²⁶Al in Elliott's model with spin–orbit coupling: Casimir bounds

²⁶Al is modelled as five protons and five neutrons in the sd shell, a finite basis of six oscillator orbitals, outside ¹⁶O. In MeV,
H = −0.02 Q·Q − 2 Σl·s,
where Q = Σ √(16π/5) r²Y₂ is Elliott's quadrupole operator within the shell (oscillator length 1), and Σl·s is the spin–orbit coupling. Bound the ground-state energy E.

Bounds are rounded outwards (lower ones down, upper ones up). Gaps come from the printed numbers.

E is at least the sum of the terms' separate minima, which group theory bounds. Q·Q = 4C − 3L(L + 1) ≤ 4C, with the SU(3) Casimir C = λ² + μ² + λμ + 3λ + 3μ. The orbital symmetry is a Young diagram of 10 boxes, with at most four columns (for the four spin–isospin states). Its greatest C comes from giving its rows to orbitals (n_z, n_x, n_y) in an extreme order, with λ = Σ(n_z − n_x) and μ = Σ(n_x − n_y). For [4 4 2],
4·(2,0,0) + 4·(1,1,0) + 2·(1,0,1) = (14, 4, 2), so (λ, μ) = (10, 2) and C = 160.
Another order gives 4·(2,0,0) + 4·(1,1,0) + 2·(0,2,0) = (12, 8, 0), so (λ, μ) = (4, 8) and C = 148.
The best eight of the 16 diagrams are:
diagram | quanta | (λ, μ) | C | −0.08 C
[4 4 2] | (14, 4, 2) | (10, 2) | 160 | −12.8
[4 3 3] | 4·(2,0,0) + 3·(1,1,0) + 3·(1,0,1) = (14, 3, 3) | (11, 0) | 154 | −12.32
[4 4 1 1] | 4·(2,0,0) + 4·(1,1,0) + (1,0,1) + (0,2,0) = (13, 6, 1) | (7, 5) | 145 | −11.6
[4 3 2 1] | 4·(2,0,0) + 3·(1,1,0) + 2·(1,0,1) + (0,2,0) = (13, 5, 2) | (8, 3) | 130 | −10.4
[4 3 1 1 1] | 4·(2,0,0) + 3·(1,1,0) + (1,0,1) + (0,2,0) + (0,1,1) = (12, 6, 2) | (6, 4) | 106 | −8.48
[4 2 2 2] | 4·(2,0,0) + 2·(1,1,0) + 2·(1,0,1) + 2·(0,2,0) = (12, 6, 2) | (6, 4) | 106 | −8.48
[3 3 3 1] | 3·(2,0,0) + 3·(1,1,0) + 3·(0,2,0) + (1,0,1) = (10, 9, 1) | (1, 8) | 100 | −8
[4 2 2 1 1] | 4·(2,0,0) + 2·(1,1,0) + 2·(1,0,1) + (0,2,0) + (0,1,1) = (12, 5, 3) | (7, 2) | 94 | −7.52

Next, l·s is 1 in d5/2, 0 in s1/2 and −3/2 in d3/2. Filling in that order with protons and with neutrons, Σl·s ≤ 2·[5·1] = 10. Together, E ≥ −12.8 − 2·10 = −32.8 MeV.

The density-matrix conditions DQG (⟨O†O⟩ ≥ 0 for O quadratic in the nucleon operators) and T1, T2 (⟨O†O + OO†⟩ ≥ 0 for cubic O) treat the terms together. The caps Q·Q ≤ 640 and Σl·s ≤ 10 can be added to them. Gaps to the best upper bound are shares of the quadrupole energy's cap, 12.8 MeV, and the relaxations' means are uncertified.
method | bound | gap | ⟨Q·Q⟩ | ⟨Σl·s⟩ | time
separate minima | ≥ −32.80 | 67% | – | – | –
DQG | ≥ −26.15 | 15% | 492.36 | 8.15 | 70 ms
DQG, caps | ≥ −26.15 | 15% | 492.35 | 8.15 | 80 ms
DQG, T1, T2 | ≥ −25.22 | 8.2% | 372.97 | 8.88 | 0.8 s
DQG, T1, T2, caps | ≥ −25.22 | 8.2% | 372.97 | 8.88 | 0.7 s
Hartree–Fock | ≤ −23.19 | – | 193.63 | 9.66 | 0.2 s
diagonalization | ≤ −24.17 | – | 273.67 | 9.35 | 8 s

With T1 and T2, the caps add nothing to these digits. In the best trial state, the terms fall short of their caps by 0.02·(640 − 273.67) ≈ 7.33 MeV (Q·Q) and 2·(10 − 9.35) ≈ 1.30 MeV (Σl·s). In all, −25.22 ≤ E ≤ −24.17 MeV, with the lower bound from the row for DQG, T1 and T2, whose own certificate isn't printed. Since no other term can pass its cap, the ground state has ⟨Q·Q⟩ ≥ (24.17 − 2·10)/0.02 ≥ 208.